A one-dimensional cluster A₄B with contact forces

The real line holds four bosons A of mass 5 and one particle B of mass 3. H = Σpᵢ²/2mᵢ + Σgᵢⱼδ(xᵢ − xⱼ) over ten pairs (ħ = 1), where g(AA) = −3 and g(AB) = −2. Is A₄B stable, and where is the bottom E of its spectrum?

Decimal bounds, including those on the margin of stability, are rounded outwards (lower ones down, upper ones up). Percentages come from the printed bounds.

A pair of reduced mass μ has the cusp exp(−κ|x|), with κ = −μg: κ(AA) = 3 × 5/2 = 15/2 and κ(AB) = 2 × 15/8 = 15/4. So A₂ is bound at −½ × 15/2 × 3 = −45/4 and AB is bound at −½ × 15/4 × 2 = −15/4.

Hall–Post: the internal kinetic energy is the sum of the pairs' relative ones with weights (mᵢ + mⱼ)/23, and each weight divides that pair's energy. That gives E ≥ −6 × (45/4)/(10/23) − 4 × (15/4)/(8/23) = −1587/8 = −198.3750.

Barta: E is at least the least Hψ/ψ of any positive ψ. The product ψ of the ten cusps cancels every δ, and decays in each gap at the rate a = Σκ of the pairs spanning it. With vᵢ = −∂ᵢ ln ψ/mᵢ, the three orderings up to reflection have
ordering | a | v | Hψ/ψ = −Σ½mv² | probability
AAAAB | 105/4, 75/2, 135/4, 15 | −21/4, −9/4, 3/4, 15/4, 5 | −2205/32 − 405/32 − 45/32 − 1125/32 − 75/2 = −1245/8 | 35/64
AAABA | 105/4, 75/2, 135/4, 105/4 | −21/4, −9/4, 3/4, 5/2, 21/4 | −2205/32 − 405/32 − 45/32 − 75/8 − 2205/32 = −645/4 | 5/16
AABAA | 105/4, 75/2, 75/2, 105/4 | −21/4, −9/4, 0, 9/4, 21/4 | −2205/32 − 405/32 − 405/32 − 2205/32 = −1305/8 | 9/64
The least value, in AABAA, proves E ≥ −1305/8 = −163.1250. The probabilities go as 1/Πa, halved for AABAA with no separate mirror image, and averaging gives E ≤ −2535/16 = −158.4375.

The v need not be a gradient. Squaring ∂ᵢ + mᵢvᵢ proves E ≥ −max Σ½mv² whenever the separation speeds of two neighbours, before and after their exchange, add up to at least −2g: 6 for AA and 4 for AB. The optimum rounds to this, with v reversed and negated in mirror images.
ordering | v | Σ½mv²
AAAAB | −5.27, −2.27, 0.73, 3.73, 5.17 | 158.52235
AAABA | −5.23, −2.23, 0.77, 2.58, 5.14 | 158.33035
AABAA | −5.19, −2.19, 0, 2.19, 5.19 | 158.661
In AAAAB, for instance, AA has 2 × 3 = 6 and AB has 1.44 + 2.56 = 4 with AAABA. Hence E ≥ −158.661.

For an upper bound, let the rate in a gap depend freely on the two groups that it separates: a = 26.2 for A–A₃B, 15.4 for B–A₄, 37.5 for A₂–A₂B and 33.9 for AB–A₃.
ordering | probability, rounded to sum to 1 | v | Σ½mv² | contacts Σga
AAAAB | 0.5395 | −5.24, −2.26, 0.72, 3.7, 77/15 | 156.5 | −78.6 − 112.5 − 101.7 − 30.8 = −323.6
AAABA | 0.3171 | −5.24, −2.26, 0.72, 77/30, 5.24 | 161.2 | −78.6 − 112.5 − 67.8 − 52.4 = −311.3
AABAA | 0.1434 | −5.24, −2.26, 0, 2.26, 5.24 | 162.8 | −78.6 − 75 − 75 − 78.6 = −307.2
The unrounded entries give E ≤ −158.4614, and sums of 3, 8 and 24 such functions, with identical particles told apart and then symmetrized, give −158.4637, −158.4666 and −158.4683 (4.5 s).

Against E ≤ −158.4683, relative gaps are 25% for Hall–Post, 2.9% for Barta and 0.0079% for the unrounded v, whose bound is −158.4808 (10 ms). Uncertified, the optimum's multipliers (and the trial state) give probability 0.533 (0.537) to AAAAB, 0.321 (0.319) to AAABA and 0.146 (0.144) to AABAA, while ⟨δ⟩ is 13.39 (13.38) for AA and 9.50 (9.52) for AB.

The same bound on the fragments gives thresholds of −225/2 for B + A₄, at least −71.7417 for A + A₃B, −195/4 for AB + A₃ and at least −35.1647 for A₂ + A₂B. So A₄B is stable, by at least 45.9683 and at most 45.9808, against B + A₄.